Which solvable potential comes closest to the Pöschl–Teller well?

In the continuum in three dimensions, H = −∇² + V(r) (ħ = 1, mass ½), with V(r) = −240 sech²(r). With n radial nodes, bound the levels (n = 0, ℓ = 1), (n = 0, ℓ = 2) and (n = 1, ℓ = 1) by pointwise comparison with solvable potentials. Errors, in brackets, are relative to the binding energy.

Bounds are rounded outwards (lower ones down, upper ones up); bounds on U − W may have an extra margin. Errors and the gap come from the printed numbers.

Let U be V plus the centrifugal term. If U − W ≥ c everywhere, min–max puts each level above c plus W's level, and U − W ≤ c puts it below. Each c is proved in interval arithmetic, for rounded parameters. Only some of the forms tried are listed. On each side the last is the best, leaving aside any that barely improves on a simpler one. Errors are measured from the middle of the node count's interval.

For n = 0, ℓ = 1, U = −240 sech²(r) + 2/r², and a validated node count gives −168.3577 < E < −168.3576.
- The Coulomb form, W = s(s − 1)/r² − b/r, has the level −b²/(2n + 2s)². With s = 2 and b = 21.4: W = 2/r² − 21.4/r and U − W ≥ −152.2, tightest at r ≈ 0.38. Adding −(21.4/4)² ≈ −28.6 gives E ≥ −181 (7.5%).
- The Pöschl–Teller form, W = α²s(s − 1)/sinh²(αr) − α²b(b + 1) sech²(αr), has the level −α²(b − s − 2n)² if b > s + 2n. With α = 1, s = 1.99 and b = 14.9: W = 1.9701/sinh²(r) − 236.91 sech²(r) and U − W ≥ −1.86, tightest at r ≈ 0.33. Adding −(1·12.91)² ≈ −166.668 gives E ≥ −168.53 (0.10%).
- From below, the search found no gain from moving s away from 2 in the Coulomb form.
- The oscillator form, W = s(s − 1)/r² + b²r², has the level b(4n + 2s + 1). With s = 2 and b = 13.8: W = 2/r² + 190.44r² and U − W ≤ −235.77, tightest at r ≈ 0.42. Adding 13.8·5 ≈ 69.00 gives E ≤ −166.7 (0.98%).
- Pöschl–Teller, with α = 1, s = 2 and b = 15: W = 2/sinh²(r) − 240 sech²(r) and U − W ≤ 0.6668, tightest at r = 0. Adding −(1·13)² ≈ −169.0000 gives E ≤ −168.333 (0.015%).
- From above, the search found no gain from moving s away from 2 in the oscillator form.
The gap is 0.12%. This is how far the two best curves lie from U:
r | 0.17 | 0.27 | 0.4 | 0.56 | 0.73
probability inside r | 2% | 15% | 49% | 85% | 98%
Pöschl–Teller, below | 0.545 | 0.042 | 0.039 | 0.280 | 0.618
Pöschl–Teller, above | 0.004 | 0.010 | 0.021 | 0.040 | 0.066

For n = 0, ℓ = 2, U = −240 sech²(r) + 6/r², and a validated node count gives −142.107 < E < −142.106.
- Coulomb, with s = 3 and b = 37.9: W = 6/r² − 37.9/r and U − W ≥ −113.3, tightest at r ≈ 0.47. Adding −(37.9/6)² ≈ −39.9 gives E ≥ −154 (8.4%).
- Pöschl–Teller, with α = 1, s = 2.98 and b = 14.9: W = 5.9004/sinh²(r) − 236.91 sech²(r) and U − W ≥ −0.164, tightest at r ≈ 0.48. Adding −(1·11.92)² ≈ −142.0864 gives E ≥ −142.26 (0.11%).
- Oscillator, with s = 3 and b = 13.1: W = 6/r² + 171.61r² and U − W ≤ −231.63, tightest at r ≈ 0.51. Adding 13.1·7 ≈ 91.70 gives E ≤ −139.9 (1.6%).
- Pöschl–Teller, with α = 1, s = 3 and b = 15: W = 6/sinh²(r) − 240 sech²(r) and U − W ≤ 2.001, tightest at r = 0. Adding −(1·12)² ≈ −144.000 gives E ≤ −141.99 (0.082%).

For n = 1, ℓ = 1, U = −240 sech²(r) + 2/r², and a validated node count gives −120.3827 < E < −120.3826.
- Coulomb, with s = 2 and b = 37.9: W = 2/r² − 37.9/r and U − W ≥ −113.3, tightest at r ≈ 0.47. Adding −(37.9/6)² ≈ −39.9 gives E ≥ −154 (28%).
- Pöschl–Teller, with α = 1, s = 1.99 and b = 14.9: W = 1.9701/sinh²(r) − 236.91 sech²(r) and U − W ≥ −1.86, tightest at r ≈ 0.33. Adding −(1·10.91)² ≈ −119.028 gives E ≥ −120.89 (0.42%).
- Oscillator, with s = 2 and b = 12.3: W = 2/r² + 151.29r² and U − W ≤ −225.23, tightest at r ≈ 0.61. Adding 12.3·9 ≈ 110.70 gives E ≤ −114.5 (4.9%).
- Pöschl–Teller, with α = 1, s = 2 and b = 15: W = 2/sinh²(r) − 240 sech²(r) and U − W ≤ 0.6668, tightest at r = 0. Adding −(1·11)² ≈ −121.0000 gives E ≤ −120.333 (0.041%).

By these comparisons, the step from (n = 0, ℓ = 2) up to (n = 1, ℓ = 1) is between 21.10 and 21.93, which proves their order.